Ground-state bootstrap of a Fermi–Pasta–Ulam–Tsingou chain with fixed ends

On the whole of ℝ², with ħ = 1, H = ½(p_x² + p_y²) + V and
  V = 0.1[x³ + (y − x)³ − y³] + 0.1[x⁴ + (y − x)⁴ + y⁴].
Bound the ground energy E₀ on both sides.

Bounds, including derived ones, are rounded outwards (lower ones down, upper ones up). Widths and growth factors come from the printed numbers, and keep two significant digits.

Expanded, V = 0.2x⁴ − 0.4x³y + 0.6x²y² − 0.4xy³ + 0.2y⁴ + 0.3x²y − 0.3xy². The ground state is invariant under (x, y) → (−y, −x). The partial derivatives of V are
  V_x = 0.8x³ − 1.2x²y + 1.2xy² − 0.4y³ + 0.6xy − 0.3y²
  V_y = −0.4x³ + 1.2x²y − 1.2xy² + 0.8y³ + 0.3x² − 0.6xy
Stationarity, ⟨[H, O]⟩ = 0, gives
  O = xp_x: ⟨p_x²⟩ = 0.8⟨x⁴⟩ − 1.2⟨x³y⟩ + 1.2⟨x²y²⟩ − 0.4⟨xy³⟩ + 0.6⟨x²y⟩ − 0.3⟨xy²⟩
  O = p_x: 0.8⟨x³⟩ − 1.2⟨x²y⟩ + 1.2⟨xy²⟩ − 0.4⟨y³⟩ + 0.6⟨xy⟩ − 0.3⟨y²⟩ = 0
So E₀ = ⟨ε⟩, with ε = 0.6x⁴ − 1.2x³y + 1.8x²y² − 1.2xy³ + 0.6y⁴ + 0.75x²y − 0.75xy².

Every state has ⟨O†O⟩ ≥ 0, and the ground state also has ⟨O†[H, O]⟩ ≥ 0, as O cannot lower its energy. For O = ∂_x + W, with a polynomial W, these are ⟨P⟩ ≥ 0 and ⟨N⟩ ≥ 0, where
  P = xV_x + W² − W_x, N = ½V_xx − 2WV_x + 0.5|∇W|², and likewise in the other variables.

From below:
  O = ∂_x + 0.8x − 0.2y + 0.1x² + 0.1xy − 0.1y²: P₁ = 0.81x⁴ − 1.18x³y + 1.19x²y² − 0.42xy³ + 0.01y⁴ + 0.16x³ + 0.72x²y − 0.5xy² + 0.04y³ + 0.64x² − 0.32xy + 0.04y² − 0.2x − 0.1y − 0.8
  O = ∂_y − 0.2x + 0.8y + 0.1x² − 0.1xy − 0.1y²: P₂ = 0.01x⁴ − 0.42x³y + 1.19x²y² − 1.18xy³ + 0.81y⁴ − 0.04x³ + 0.5x²y − 0.72xy² − 0.16y³ + 0.04x² − 0.32xy + 0.64y² + 0.1x + 0.2y − 0.8
  ε − 0.5P₁ − 0.5P₂ = 0.19x⁴ − 0.4x³y + 0.61x²y² − 0.4xy³ + 0.19y⁴ − 0.06x³ + 0.14x²y − 0.14xy² + 0.06y³ − 0.34x² + 0.32xy − 0.34y² + 0.05x − 0.05y + 0.8
This equals 0.62 + vᵀGv, where the positive pivots of G's Gaussian elimination show that it is a sum of squares:
  v = (y², xy, x², y, x, 1), G = [0.19, −0.2, 0.186, 0.03, −0.031, −0.176; −0.2, 0.238, −0.2, −0.039, 0.039, 0.17; 0.186, −0.2, 0.19, 0.031, −0.03, −0.176; 0.03, −0.039, 0.031, 0.012, −0.01, −0.025; −0.031, 0.039, −0.03, −0.01, 0.012, 0.025; −0.176, 0.17, −0.176, −0.025, 0.025, 0.18], pivots ≈ 0.19, 0.027, 0.0073, 0.0052, 0.0029, 0.0033
Hence E₀ ≥ 0.62.

From above:
  O = ∂_x + 1.7x − 0.1y: N₃ = −2.72x⁴ + 4.24x³y − 4.32x²y² + 1.6xy³ − 0.08y⁴ − 2.04x²y + 1.14xy² − 0.06y³ + 1.2x² − 1.2xy + 0.6y² + 0.3y + 1.45
  O = ∂_y − 0.1x + 1.7y: N₄ = −0.08x⁴ + 1.6x³y − 4.32x²y² + 4.24xy³ − 2.72y⁴ + 0.06x³ − 1.14x²y + 2.04xy² + 0.6x² − 1.2xy + 1.2y² − 0.3x + 1.45
  −ε − 0.3N₃ − 0.3N₄ = 0.24x⁴ − 0.552x³y + 0.792x²y² − 0.552xy³ + 0.24y⁴ − 0.018x³ + 0.204x²y − 0.204xy² + 0.018y³ − 0.54x² + 0.72xy − 0.54y² + 0.09x − 0.09y − 0.87
This equals −1.27 + vᵀGv:
  v = (y², xy, x², y, x, 1), G = [0.24, −0.276, 0.1957, 0.009, −0.05001, −0.2884; −0.276, 0.4006, −0.276, −0.05199, 0.05199, 0.3579; 0.1957, −0.276, 0.24, 0.05001, −0.009, −0.2884; 0.009, −0.05199, 0.05001, 0.0368, 0.0021, −0.045; −0.05001, 0.05199, −0.009, 0.0021, 0.0368, 0.045; −0.2884, 0.3579, −0.2884, −0.045, 0.045, 0.4], pivots ≈ 0.24, 0.083, 0.049, 0.0096, 0.0018, 0.010
Hence E₀ ≤ 1.27.

Give weight 1 to x and y and weight 2 to each momentum. Both conditions, for all O up to a total weight, and stationarity, for products of two such O, form a semidefinite program in the moments. Its least and greatest ⟨H⟩ bound E₀, and its duals are checked exactly. The width between the bounds is relative to the zero-point energy, E₀ − min V ≈ 0.828.

constraints | free moments | lower | upper | width | seconds
⟨V⟩ with position moments only | 8 | −0.0024 | none | — | 0.02
weight 2, without ⟨O†[H, O]⟩ ≥ 0 | 7 | 0.653 | none | — | 0.03
weight 2 (8 operators) | 9 | 0.653 | 1.137 | 0.58 | 0.04
weight 3 (16 operators) | 19 | 0.8238 | 0.851 | 0.033 | 0.08
weight 4 (30 operators) | 29 | 0.826120 | 0.82646 | 4.1×10⁻⁴ | 0.2
weight 5 (50 operators) | 47 | 0.826130819 | 0.82613143 | 7.4×10⁻⁷ | 0.8
weight 6 (80 operators) | 64 | 0.826130841 | 0.826130846 | 6.0×10⁻⁹ | 2

Trial states give E₀ ≤ 0.897 (Hartree product) and E₀ ≤ 0.826130842 (44 oscillator states a variable). The bootstrap's upper bound passes the first at weight 3.

With constraints left out at weight 4, each bound's distance from the opposite end of the best interval, [0.826130841, 0.826130842], grows by the factor in brackets:

restriction | lower | upper
momenta appear in no product | 0.8194 (×620) | 1.113 (×870)
no product of two momenta | 0.82601 (×11) | 0.82656 (×1.3)
no O above weight 2 mixes variables | 0.8166 (×880) | 0.852 (×79)
⟨O†O⟩ only without momenta | 0.709 (×11000) | 0.873 (×140)
⟨O†[H, O]⟩ ≥ 0 only to weight 3, stationarity kept | 0.8241 (×190) | 0.851 (×76)

The same constraints bound other means. The further columns are uncertified.

mean of | certified at weight 4 | a loose optimum at weight 2, without ⟨O†[H, O]⟩ ≥ 0 | Hartree product state
x | [0.02513, 0.02551] | 0.031 | 0.056
x² | [0.51350, 0.51429] | 0.62 | 0.42
xy | [0.15799, 0.15885] | 0.16 | −0.0031
x⁴ | [0.73405, 0.73473] | 0.63 | 0.50
p_x² | [0.55295, 0.55318] | 0.44 | 0.60

The covariance of x and y is in [0.15862, 0.15951], so they are correlated. O = x + y − 0.05x² + 0.05y² − 0.03x³ − 0.02x²y − 0.02xy² − 0.03y³ has zero mean, ⟨O[H, O]⟩ ≤ 0.8843 and ⟨O²⟩ ≥ 1.1972, so E₁ − E₀ ≤ 0.739 (diagonalization gives 0.737). The variance of x is at least 0.512, so the dipole sum rule makes its polarizability at least 4 × 0.512² ≥ 1.048.